⁵²Ti in the f7/2–p3/2 shell model with a Gaussian force

⁵²Ti is modelled as two protons and ten neutrons outside an inert ⁴⁰Ca core, in the finite basis of the orbits 0f7/2 and 1p3/2 at ε = 0 and 2.1 MeV. They interact only through the force v exp(−r₁₂²/b²), for oscillator orbitals of length b, with v = −36, −24, 12 and 60 MeV in triplet-even, singlet-even, triplet-odd and singlet-odd states. Bound the ground-state energy E, the lowest of 448 levels.

Bounds are rounded outwards (lower ones down, upper ones up). Gaps come from the printed numbers, and each set of other percentages is rounded to sum to 100%, counting any unlisted rest.

Diagonal elements of the interaction V, in MeV:
f7/2–f7/2, J = 0…7: −1.21, 0.99, −0.30, −0.07, −0.06, −0.58, 0.05, −2.33
f7/2–p3/2, J = 2…5: 0.71, −0.61, −0.05, −2.30 (T = 0) and −0.73, 0.11, −0.15, 0.43 (T = 1)
p3/2–p3/2, J = 0…3: −1.33, −0.19, −0.18, −2.10
Between J = 0 pairs in f7/2, p3/2, V ≈ [−1.21, −0.49; −0.49, −1.33].

Average over all determinants of protons (f7/2)², neutrons (f7/2)⁸ (p3/2)². Pair counts times means of the unrounded V, isospin 0 then 1, are 9·(−1.0793) + 36·(−0.0931) for f7/2–f7/2, 2·(−0.8290) + 18·0.0141 for f7/2–p3/2 and 1·(−0.3717) for p3/2–p3/2. With Σε = 4.2, this centroid gives E ≤ −10.64.

H is the sum over 66 pairs of V + (ε₁ + ε₂)/11, whose lowest eigenvalues, with their (J, T), are at least −2.406 (5, 0), −2.329 (7, 0), −1.981 (3, 0) and −1.586 (0, 1). So E ≥ 66·(−2.406) ≥ −158.80. By Yang's bound one pair state holds at most 12·14/(2·24) = 7/2 pairs, so filling the multiplets gives E ≥ (77/2)·(−2.406) + (55/2)·(−2.329) ≥ −156.68.

Minimizing ⟨H⟩ over two-body density matrices that obey necessary conditions gives a lower bound. Coupled to good angular momentum, the matrix has 30 entries, with ⟨T²⟩ ≥ 20. D, Q and G require ⟨O†O⟩ ≥ 0 for O = aa, a†a† and a†a, and T1 and T2 require ⟨O†O + OO†⟩ ≥ 0 for a†a†a† and a†a†a, in blocks labelled by the rank and isospin of O. Where a row's optimum clearly violates a block not yet imposed, one is named. The last row gives up isospin averaging, to fix exactly Z = 2 valence protons.
conditions | blocks, largest size | E ≥ | gap | violated eigenvalue | time
D | 12, 3 | −113.666 | 3849% | G(1, 0): −4.9 | 10 ms
DQ | 24, 3 | −113.456 | 3841% | G(1, 0): −4.6 | 20 ms
DG | 28, 4 | −24.137 | 417% | Q(1, 0): −0.12 | 30 ms
DQG | 40, 4 | −23.223 | 382% | T2(1/2, 1/2): −0.33 | 40 ms
+T1 | 58, 12 | −18.567 | 204% | T2(7/2, 1/2): −0.21 | 90 ms
+T2 | 79, 34 | −15.444 | 84% | – | 0.2 s
+sharp Z | 86, 68 | −13.305 | 2.1% | – | 1 s
From above, Hartree–Fock (0.1 s) gives −12.037 and diagonalization (448 states, 30 ms) gives −13.249. So −13.305 ≤ E ≤ −13.249 MeV, with the lower bound from the +sharp Z row, whose own certificate isn't printed. Gaps to that upper bound are shares of 2.609 MeV, the trial state's gain below the centroid.

In the trial state, the DQG certificate's squares make up its gap of 9.974 MeV (G 83%, Q 10%, D 7%). Of its 16 G blocks, these matter most. Listed, from unrounded values, are the lowest eigenvalue at the DQ optimum, the MeV lost if the block is dropped, its squares' value in the trial state, and the main transitions in its leading square.
block | eigenvalue | loss | value | transitions
(1, 1) | −1.57 | 4.4 | 3.29 | 58% f7/2→f7/2, 42% p3/2→p3/2
(5, 0) | −4.14 | 2.2 | 0.72 | 53% p3/2→f7/2, 36% f7/2→p3/2, 11% f7/2→f7/2
(3, 0) | −4.38 | 0.92 | 0.10 | 41% p3/2→p3/2, 38% p3/2→f7/2, 21% f7/2→f7/2
(2, 1) | −1.59 | 0.56 | 1.79 | 31% p3/2→f7/2, 26% f7/2→f7/2, 25% f7/2→p3/2
(3, 1) | −1.44 | 0.45 | 2.03 | 41% p3/2→p3/2, 32% f7/2→f7/2, 14% p3/2→f7/2
(7, 0) | −4.21 | 0.40 | 0.05 | 100% f7/2→f7/2
(2, 0) | −3.43 | 0.23 | 0.33 | 59% f7/2→f7/2, 16% p3/2→f7/2, 13% f7/2→p3/2
(1, 0) | −4.62 | 0.11 | 0.01 | 85% p3/2→p3/2, 15% f7/2→f7/2

The orbits' occupations (uncertified), and the number of pairs in the fullest J = 0 isotriplet, with I the total spin:
optimum | f7/2 | p3/2 | pairs | ⟨I²⟩
DQ | 8.00 | 4.00 | 55.00 | −1080.0
DQG | 8.16 | 3.84 | 2.41 | 32.4
+T1 | 8.86 | 3.14 | 2.14 | 60.2
+T2 | 9.92 | 2.08 | 1.85 | 6.5
Hartree–Fock | 9.91 | 2.09 | 1.48 | 10.7
diagonalization | 9.85 | 2.15 | 2.18 | 0

Neighbouring nuclei, with the same H, have these two lower bounds and upper bound:
nucleus | DQG | +T2, proton number fixed exactly | E ≤
⁵⁰Ti | −21.80 | −14.87 | −14.81
⁵¹Ti | −23.01 | −14.01 | −13.38
⁵²Ti | −23.23 | −13.31 | −13.24
⁵³Ti | −19.64 | −11.47 | −11.37
Removing a neutron from ⁵²Ti changes E by −0.77 to −0.07 MeV. E(⁵¹Ti) + E(⁵³Ti) − 2E(⁵²Ti) is between 1.00 and 1.87, so ⁵²Ti lies below its neighbours' mean.